Handy–Bessis bounds for a superconducting island with Josephson energy −12 cos φ − 5 cos 4φ

A superconducting island has H = 4n² + V in units of its charging energy e²/2C, with V = −12 cos φ − 5 cos 4φ. The phase φ has period 2π, and n = −i d/dφ counts Cooper pairs, with no cut-off. Bound the lowest level, E₀.

Bounds, including derived ones, are rounded outwards (lower ones down, upper ones up). Widths come from the printed numbers.

The lowest state has no node, so cₜ = ∫ψ cos tφ dφ are the moments of a positive measure. For a test function h, (H − E)h = R with
  R = −4h″ + (−12 cos φ − 5 cos 4φ − E)h.
At E = E₀, ∫Rψ dφ = 0. Taking h = cos tφ gives
  −2.5cₜ₊₄ − 6cₜ₊₁ + [4t² − E]cₜ − 6cₜ₋₁ − 2.5cₜ₋₄ = 0
With c₀ = 1, in terms of E, c₁, c₂ and c₃,
  c₄ = −0.2E − 2.4c₁
  c₅ = −2.4 + 1.6c₁ − 0.4Ec₁ − 2.4c₂ − c₃
  c₆ = −2.4c₁ + 5.4c₂ − 0.4Ec₂ − 2.4c₃
  c₇ = 0.48E + 4.76c₁ − 2.4c₂ + 14.4c₃ − 0.4Ec₃
  c₈ = 4.76 − 5.12E + 0.08E² − 65.28c₁ + 1.92Ec₁ + 5.76c₂

Their Toeplitz matrix must be positive. Where that fails, some h has R > 0, which the integral above forbids at E₀. At E = −10,
  h = 10 + 3 cos φ + 3 cos 2φ + cos 4φ
  h″ = −3 cos φ − 12 cos 2φ − 16 cos 4φ
  R = 79.5 − 96 cos φ + 52.5 cos 2φ − 31.5 cos 3φ + 24 cos 4φ − 13.5 cos 5φ − 7.5 cos 6φ − 2.5 cos 8φ
R is positive, with minimum 5.0 at φ = 0. As h > 0 too, the local energy E + R/h exceeds E, and E₀ > −10 (Barta).
At E = −7.81,
  h = 721 + 884 cos φ + 280 cos 2φ + 97 cos 3φ + 60 cos 4φ + 24 cos 5φ + 6 cos 6φ + cos 7φ + cos 8φ
  h″ = −884 cos φ − 1120 cos 2φ − 873 cos 3φ − 960 cos 4φ − 600 cos 5φ − 216 cos 6φ − 49 cos 7φ − 64 cos 8φ
  R = 177.01 − 194.46 cos φ + 65.8 cos 2φ − 2.93 cos 3φ − 24.9 cos 4φ − 18.56 cos 5φ + 60.86 cos 6φ − 80.69 cos 7φ + 107.81 cos 8φ − 66 cos 9φ − 15 cos 10φ − 2.5 cos 11φ − 2.5 cos 12φ
R is positive, with minimum 2.5 at φ ≈ ±1.26. Also h > 0, so E₀ > −7.81.
At E = −4,
  h = −14 − 30 cos φ − 10 cos 2φ − 4 cos 3φ − cos 4φ
  h″ = 30 cos φ + 40 cos 2φ + 36 cos 3φ + 16 cos 4φ
  R = 126.5 − 2 cos φ + 29 cos 2φ − 19 cos 3φ + 26 cos 4φ + 81 cos 5φ + 25 cos 6φ + 10 cos 7φ + 2.5 cos 8φ
R is positive, with minimum 13 at φ ≈ ±0.593. Here h changes sign at φ ≈ ±1.90. Kept only where h < 0, so that hR < 0, the test function is a trial state of energy below E, so E₀ < −4.
At E = −7.7,
  h = −710 − 920 cos φ − 287 cos 2φ − 100 cos 3φ − 60 cos 4φ − 25 cos 5φ − 6 cos 6φ − cos 7φ − cos 8φ
  h″ = 920 cos φ + 1148 cos 2φ + 900 cos 3φ + 960 cos 4φ + 625 cos 5φ + 216 cos 6φ + 49 cos 7φ + 64 cos 8φ
  R = 203 − 209.5 cos φ + 50.6 cos 2φ + 14.5 cos 3φ + 0.5 cos 4φ + 3.5 cos 5φ − 36.7 cos 6φ + 88.3 cos 7φ − 107.7 cos 8φ + 68.5 cos 9φ + 15 cos 10φ + 2.5 cos 11φ + 2.5 cos 12φ
R is positive, with minimum 13 at φ ≈ ±0.912. Here h < 0, so the local energy E + R/h is below E, and E₀ < −7.7.
The table has the best bounds found as more moments are used, each with an exactly checked h. Diagonalization guides the search for E. The interval's width is relative to the first excitation energy, E₁ − E₀ ≈ 9.53.

moments up to | largest parity block | E₀ | width | seconds
harmonic 4 | 3 | [−17.1, 14.0] | 3.3 | 0.02
harmonic 6 | 4 | [−13.1, −1.6] | 1.2 | 0.03
harmonic 8 | 5 | [−9.2, −5.3] | 0.41 | 0.02
harmonic 10 | 6 | [−8.02, −7.49] | 0.056 | 0.03
harmonic 12 | 7 | [−7.799, −7.722] | 0.0081 | 0.04
harmonic 14 | 8 | [−7.7635, −7.7577] | 6.1×10⁻⁴ | 0.05
harmonic 16 | 9 | [−7.76090, −7.76033] | 6.0×10⁻⁵ | 0.05
harmonic 20 | 11 | [−7.7606165, −7.7606144] | 2.2×10⁻⁷ | 0.1

Let E* be the lowest level for V = −12 cos φ − 2.5 cos 4φ. With test functions h,
  R = −4h″ + (−12 cos φ − 2.5 cos 4φ − E)h
  −1.25cₜ₊₄ − 6cₜ₊₁ + [4t² − E]cₜ − 6cₜ₋₁ − 1.25cₜ₋₄ = 0
  c₄ = −0.4E − 4.8c₁
  c₅ = −4.8 + 3.2c₁ − 0.8Ec₁ − 4.8c₂ − c₃
  c₆ = −4.8c₁ + 11.8c₂ − 0.8Ec₂ − 4.8c₃
At E = −7.6,
  h = 210 + 249 cos φ + 76 cos 2φ + 17 cos 3φ + 10 cos 4φ + 3 cos 5φ + cos 6φ
  h″ = −249 cos φ − 304 cos 2φ − 153 cos 3φ − 160 cos 4φ − 75 cos 5φ − 36 cos 6φ
  R = 89.5 − 112.6 cos φ + 101.35 cos 2φ − 86.05 cos 3φ + 71 cos 4φ − 54.45 cos 5φ + 38.6 cos 6φ − 27.25 cos 7φ − 12.5 cos 8φ − 3.75 cos 9φ − 1.25 cos 10φ
R is positive, with minimum 2.6 at φ = 0. Also h > 0, so E* > −7.6.
At E = −7.4,
  h = −190 − 250 cos φ − 70 cos 2φ − 18 cos 3φ − 9 cos 4φ − 3 cos 5φ − cos 6φ
  h″ = 250 cos φ + 280 cos 2φ + 162 cos 3φ + 144 cos 4φ + 75 cos 5φ + 36 cos 6φ
  R = 105.25 − 123.75 cos φ + 58.75 cos 2φ + 5.3 cos 3φ − 41.6 cos 4φ + 50.3 cos 5φ − 45.9 cos 6φ + 28.5 cos 7φ + 11.25 cos 8φ + 3.75 cos 9φ + 1.25 cos 10φ
R is positive, with minimum 2.7 at φ ≈ ±1.17. Here h changes sign at φ ≈ ±2.89, so E* < −7.4.
Moments up to harmonic 20 put E* in [−7.50767148, −7.50767135], and E* − E₀ in [0.25294292, 0.25294515].